Exactly solvable pieces for the SU(3) Heisenberg model on the triangle-decorated Union Jack lattice, J = (1/4, 3/4, 2/3, 1, 1/3)

SU(3) spins, each with three colours, sit on the infinite Union Jack lattice with an extra site joined to both ends of every bond. Its 2D cell has eight sites (A, B, C1, C2, D1 to D4), and A(1,0) is A shifted by (1,0) cells. Each cell's 18 bonds form five symmetry classes:
class 1, J₁ = 1/4: A–A(1,0), A–A(0,1) (original bonds, making a connected net)
class 2, J₂ = 3/4: A–C1, A–C1(−1,0), A–C2, A–C2(0,1) (making a connected net)
class 3, J₃ = 2/3: A–B, A–B(−1,0), A–B(0,1), A–B(−1,1) (original bonds, making a connected net)
class 4, J₄ = 1: A–D1, A–D2, A–D3, A–D4(−1,0) (making four-arm stars)
class 5, J₅ = 1/3: B–D1, B–D2(0,−1), B–D3(1,−1), B–D4 (making four-arm stars)
H = Σ J Pᵢⱼ counts each bond once, and Pᵢⱼ swaps two sites' colours. Bound the ground-state energy per site, e.

Decimal bounds are rounded outwards (lower ones down, upper ones up). Gaps and percentages come from the printed numbers.

Let pₖ be the mean of ⟨P⟩ over class k. The classes have 1/4, 1/2, 1/2, 1/2 and 1/2 bonds per site, so e = (1/16)p₁ + (3/8)p₂ + (1/3)p₃ + (1/2)p₄ + (1/6)p₅. An operator inequality on a small piece, averaged over its symmetry copies, constrains p₁, p₂, p₃, p₄ and p₅ in any state. Minimizing e under such constraints gives a lower bound. A piece's sites are numbered as listed. The sum C of all swaps within a set equals Σ (column − row) over the boxes of its Young diagram, which has at most three rows, and subsets' diagrams combine by the Littlewood–Richardson rule. Diagrams are given by row lengths, in the order of the C terms.

Single bonds allow −1 ≤ p₁, p₂, p₃, p₄, p₅ ≤ 1, so e ≥ −23/16, with the optimum p = (−1, −1, −1, −1, −1).

Stars.
(a) On the eight-arm star {A, B, D1, D2, D3, B(−1,0), B(0,1), D4(−1,0), B(−1,1)}, P₁₂+P₁₃+P₁₄+P₁₅+P₁₆+P₁₇+P₁₈+P₁₉ = C(1…9) − C(2…9) has minimum −2, at [4,4,1] [4,4] (C = 6, 8), [5,3,1] [5,3] (C = 8, 10), [6,2,1] [6,2] (C = 12, 14) and others, and next −1. Its bonds 1–2, 1–6, 1–7, 1–9 (class 3) and 1–3, 1–4, 1–5, 1–8 (class 4) give 4p₃ + 4p₄ ≥ −2, which the last optimum's −8 violates.
(b) The eight-arm star {A, C1, C2, D1, D2, D3, C1(−1,0), C2(0,1), D4(−1,0)} has the levels of (a). Its bonds 1–2, 1–3, 1–7, 1–8 (class 2) and 1–4, 1–5, 1–6, 1–9 (class 4) give 4p₂ + 4p₄ ≥ −2, which the last optimum's −8 violates.
(c) The eight-arm star {A, D1, D2, D3, A(1,0), A(−1,0), A(0,1), A(0,−1), D4(−1,0)} has the levels of (a). Its bonds 1–5, 1–6, 1–7, 1–8 (class 1) and 1–2, 1–3, 1–4, 1–9 (class 4) give 4p₁ + 4p₄ ≥ −2, which the last optimum's −8 violates.
(d) The eight-arm star {B, A, D1, D4, A(1,0), A(0,−1), D2(0,−1), A(1,−1), D3(1,−1)} has the levels of (a). Its bonds 1–2, 1–5, 1–6, 1–8 (class 3) and 1–3, 1–4, 1–7, 1–9 (class 5) give 4p₃ + 4p₅ ≥ −2, which the last optimum's −8 violates.
(e) On the twelve-arm star {A, B, C1, C2, D1, D2, D3, B(−1,0), B(0,1), C1(−1,0), C2(0,1), D4(−1,0), B(−1,1)}, P₁₂+P₁₃+P₁₄+P₁₅+P₁₆+P₁₇+P₁₈+P₁₉+P₁,₁₀+P₁,₁₁+P₁,₁₂+P₁,₁₃ = C(1…13) − C(2…13) has minimum −2, at [6,6,1] [6,6] (C = 22, 24), [7,5,1] [7,5] (C = 24, 26), [8,4,1] [8,4] (C = 28, 30) and others, and next −1. Its four class-2, four class-3 and four class-4 bonds give 4p₂ + 4p₃ + 4p₄ ≥ −2, which the last optimum's −12 violates.
By (a), (b), (c), (d) and (e), e = (1/64)(4p₃ + 4p₄) + (13/192)(4p₂ + 4p₄) + (1/64)(4p₁ + 4p₄) + (1/24)(4p₃ + 4p₅) + (5/192)(4p₂ + 4p₃ + 4p₄) ≥ −1/32 − 13/96 − 1/32 − 1/12 − 5/96 = −1/3, now at p = (0, 0, 0, −1/2, −1/2).

Simplices gain nothing, as p = (0, 0, 0, −1/2, −1/2) still satisfies all 3 inequalities kept for these pieces, which aren't listed here.

Complete multipartite pieces gain nothing, as p = (0, 0, 0, −1/2, −1/2) still satisfies all 8 inequalities kept for these pieces, which aren't listed here.

Pieces with weighted inner bonds gain nothing, as p = (0, 0, 0, −1/2, −1/2) still satisfies all 54 inequalities kept for these pieces, which aren't listed here.

Trial states give upper bounds.
A group of n sites, antisymmetrized in n colours, has P = −1 inside. Between groups of n and m sites with s colours in common, ⟨P⟩ = s/(nm).
Colour {A, D2} with 1,2, {B, D4} with 1,3, {C1} with 3, {C2} with 3, {D1} with 3 and {D3} with 3, and repeat in every cell. Then p₁ = 1/2, p₂ = 0, p₃ = 1/4, p₄ = (−1 + 2 × 0 + 1/4)/4 = −3/16 and p₅ = (−1 + 1/4 + 2 × 1/2)/4 = 1/16, so e ≤ 1/32 = 0.03125.
Colour {A, D1, D3} with 1,2,3, {B, D4, D2(0,−1)} with 1,2,3, {C1} with 1 and {C2} with 1, and repeat in every cell. Then p₁ = 1/3, p₂ = 1/3, p₃ = 1/3, p₄ = (2 × (−1) + 2 × 1/3)/4 = −1/3 and p₅ = (2 × (−1) + 2 × 1/3)/4 = −1/3, so e ≤ 5/144 < 0.0348.
Random colours have e = 23/48, and the first state gains 43/96 on that.

Each row keeps the pieces above it, except in the last column. Gaps run from the exact fractions above to the 1/32 of the first state, relative to that gain.
pieces added | inequalities kept for these pieces (the strongest for each left side) | e ≥ | gap | e ≥ from these and single bonds
single bonds | 10 | −1.4375 | 328% | −1.4375
stars | 22 | −0.3334 | 81% | −0.3334
simplices | 3 | −0.3334 | 81% | −1.4375
complete multipartite pieces | 8 | −0.3334 | 81% | −1.0417
pieces with weighted inner bonds | 54 | −0.3334 | 81% | −0.9792
The last column also rests on:
  p₁ + p₃ + p₄ + p₅ ≥ −2, from equal weights on the square {A, B, D1, A(1,0)} (opposite corners first)
  2p₂ + 2p₃ ≥ −2, from equal weights on the square {A, A(1,0), B, C1} (opposite corners first)
  −p₁ + 4p₂ ≥ −3, from weights 2 (1–2, 1–3) and −1 (2–3) on the triangle {C1, A, A(1,0)}
  −p₃ + 2p₄ + 2p₅ ≥ −3, from weights 2 (1–2, 1–3) and −1 (2–3) on the triangle {D1, A, B}
  2p₁ + 2p₃ + 2p₄ + 2p₅ ≥ −4, from weights 2 (3–4, 3–5) and 1 (1–2, 1–3, 1–4, 1–5) on the 5-site piece {B, D4, A, D1, A(0,−1)}
  p₁ + 4p₂ + 8p₃ ≥ −5, from weights 2 (1–3, 1–4, 1–5, 2–3, 2–4, 2–5) and 1 (1–2) on the 5-site piece {A, A(1,0), B, C1, B(0,1)}
  for complete multipartite pieces, e = (5/48)p₂ + (7/16)p₄ + (5/48)p₅ + (1/16)(p₁ + p₃ + p₄ + p₅) + (13/96)(2p₂ + 2p₃) ≥ −5/48 − 7/16 − 5/48 − 1/8 − 13/48 = −25/24
  for pieces with weighted inner bonds, e = (1/3)p₄ + (11/192)(−p₁ + 4p₂) + (1/24)(−p₃ + 2p₄ + 2p₅) + (1/24)(2p₁ + 2p₃ + 2p₄ + 2p₅) + (7/192)(p₁ + 4p₂ + 8p₃) ≥ −1/3 − 11/64 − 1/8 − 1/6 − 35/192 = −47/48
Of the inequalities kept in all rows together, 76 aren't printed above, as no bound in the table needs them.

So −0.3334 ≤ e ≤ 0.0313. The first state leaves slack 9/4 in (a), 5/4 in (b), 13/4 in (c), 13/4 in (d) and 9/4 in (e). Multiplied by 1/64, 13/192, 1/64, 1/24 and 5/192, that is 10%, 23%, 14%, 37% and 16% of the gap of 35/96.

With unweighted pieces alone, the bound depends on the number of colours as follows:
colours | inequalities that decide | e ≥
2 | 4p₂ + 4p₄ ≥ −1 (eight-arm star); 4p₂ + 4p₃ + 4p₄ ≥ −1 (twelve-arm star); 4p₁ + 4p₂ + 4p₄ ≥ −1 (twelve-arm star); p₁ + 2p₂ ≥ 0 (triangle); p₃ + p₄ + p₅ ≥ 0 (triangle) | −1/12
3 | 4p₃ + 4p₄ ≥ −2 (eight-arm star); 4p₂ + 4p₄ ≥ −2 (eight-arm star); 4p₁ + 4p₄ ≥ −2 (eight-arm star); 4p₃ + 4p₅ ≥ −2 (eight-arm star); 4p₂ + 4p₃ + 4p₄ ≥ −2 (twelve-arm star) | −1/3
4 | 4p₃ + 4p₄ ≥ −3 (eight-arm star); 4p₂ + 4p₄ ≥ −3 (eight-arm star); 4p₁ + 4p₄ ≥ −3 (eight-arm star); 4p₃ + 4p₅ ≥ −3 (eight-arm star); 4p₂ + 4p₃ + 4p₄ ≥ −3 (twelve-arm star) | −1/2
5 | 4p₃ + 4p₄ ≥ −4 (eight-arm star); 4p₂ + 4p₄ ≥ −4 (eight-arm star); 4p₁ + 4p₄ ≥ −4 (eight-arm star); 4p₃ + 4p₅ ≥ −4 (eight-arm star); 4p₂ + 4p₃ + 4p₄ ≥ −4 (twelve-arm star) | −2/3
6 | p₄ ≥ −1 (bond); p₅ ≥ −1 (bond); 4p₂ + 4p₃ + 4p₄ ≥ −5 (twelve-arm star); 4p₁ + 4p₂ + 4p₄ ≥ −5 (twelve-arm star); 4p₁ + 4p₂ + 4p₃ + 4p₄ ≥ −5 (16-arm star) | −73/96
8 | p₄ ≥ −1 (bond); p₅ ≥ −1 (bond); 4p₂ + 4p₃ + 4p₄ ≥ −7 (twelve-arm star); 4p₁ + 4p₂ + 4p₄ ≥ −7 (twelve-arm star); 4p₁ + 4p₂ + 4p₃ + 4p₄ ≥ −7 (16-arm star) | −91/96